Quantum Max Cut on a graph with 13 vertices and 21 edges

On 13 qubits, hᵢⱼ = (1 − SWAPᵢⱼ)/2 projects on a singlet. Bound the top eigenvalue λ of Σ hᵢⱼ over the 21 edges 1–2, 1–3, 1–6, 2–3, 2–11, 3–4, 3–9, 4–5, 4–10, 5–6, 5–7, 6–7, 7–8, 7–13, 8–9, 8–13, 9–10, 10–11, 10–12, 11–12, 12–13.

Bounds are rounded outwards (lower ones down, upper ones up). Percentages come from the printed bounds, and the share of λ that the matching achieves is rounded down.

Any state's score bounds λ from below. A maximum cut, {1,3,5,8,10,11,13} | {2,4,6,7,9,12}, misses 1–3, 6–7, 8–13, 10–11, and scores 17/2 as a product state. Singlets on the matching 1–6, 2–11, 4–5, 7–13, 8–9, 10–12 leave 1/4 on the other edges, and score 6 + 15/4 = 9.75.

From above, a star of d edges has Σh ≤ (d+1)/2, so the positive parts of 2⟨h⟩ − 1 form a fractional matching. Its dual, yᵢ + yⱼ ≥ 1 with y = 1/2 on every vertex, gives λ ≤ (21 + 6.5)/2 = 13.75.

Squares of Hermitian operators are nonnegative, and expand by h² = h and {hᵢⱼ, hᵢₖ} = (hᵢⱼ + hᵢₖ − hⱼₖ)/2. Images are under (1 12)(2 11)(3 10)(4 9)(5 8)(6 13).
  (9 − 2h₁,₂ − 3h₁,₃ − 7h₁,₆)² = 81 − 22h₁,₂ − 31.5h₁,₃ − 59.5h₁,₆ − 3h₂,₃ − 7h₂,₆ − 10.5h₃,₆, weight 3, 2 images
  (5 − h₁,₂ − 3(h₂,₃ + h₂,₁₁))² = 25 − 6h₁,₂ − 15(h₂,₃ + h₂,₁₁) − 1.5(h₁,₃ + h₁,₁₁) − 4.5h₃,₁₁, weight 6, 2 images
  (2 − (h₃,₄ + h₄,₅ + h₄,₁₀))² = 4 − 2(h₃,₄ + h₄,₅ + h₄,₁₀) − 0.5(h₃,₅ + h₃,₁₀ + h₅,₁₀), weight 90, 2 images
  (3 − 2(h₁,₂ + h₁,₃ + h₂,₃))² = 9 − 6(h₁,₂ + h₁,₃ + h₂,₃), weight 13, 2 images
  (3 − 2(h₅,₆ + h₅,₇ + h₆,₇))² = 9 − 6(h₅,₆ + h₅,₇ + h₆,₇), weight 30, 2 images
The weighted sum is ≥ 0, with constant 2×3×81 + 2×6×25 + 2×90×4 + 2×13×9 + 2×30×9 = 2280. Dropping non-edges, each coefficient of −h should reach 180:
  1–2, 11–12: 3×22 + 6×6 + 13×6 = 180
  1–3, 10–12: 3×31.5 + 6×1.5 + 13×6 = 181.5
  1–6, 12–13: 3×59.5 = 178.5, short by 1.5 each
  2–3, 10–11: 3×3 + 6×15 + 13×6 = 177, short by 3 each
  2–11: 2×6×15 = 180
  3–4, 9–10: 90×2 = 180
  3–9, 4–10: 90×2 = 180
  4–5, 8–9: 90×2 = 180
  5–6, 8–13: 30×6 = 180
  5–7, 7–8: 30×6 = 180
  6–7, 7–13: 30×6 = 180
Since h ≤ 1, λ ≤ (2280 + 9)/180 < 12.7167.

Diagonalization certifies 11.4807 ≤ λ ≤ 11.4808. Measured from the lower end, the stars are 20% off and these squares 11%. At level k of a hierarchy, a semidefinite program finds the best sum of squares of degree-k polynomials in Paulis or swaps:
  Pauli level 1 (42 moments): λ ≤ 16.0673, 40% off
  swap level 1 (1137 moments, 0.8 s): λ ≤ 12.0459, 4.9% off
  Pauli level 2 (1137 moments, 1 s): λ ≤ 11.7119, 2.0% off

Uncertified ⟨h⟩ at swap level 1 (in brackets, the top eigenstate), for one edge of each symmetry class: 0.49 (0.45) on 1–2, 0.47 (0.45) on 1–3, 0.80 (0.86) on 1–6, 0.48 (0.32) on 2–3, 0.77 (0.88) on 2–11, 0.61 (0.62) on 3–4, 0.62 (0.63) on 3–9, 0.69 (0.66) on 4–5, 0.44 (0.22) on 5–6, 0.59 (0.62) on 5–7, 0.45 (0.47) on 6–7. The relaxation puts 24.337 on the 78 pairs within {1…13}, where a total spin ≥ 1/2 allows (13 − 1)(13 + 3)/8 = 24. That constraint alone gives 11.9378, closing 19% of the gap.

By the printed squares alone, the matching achieves 9.75/12.7167 ≥ 76.6% of λ.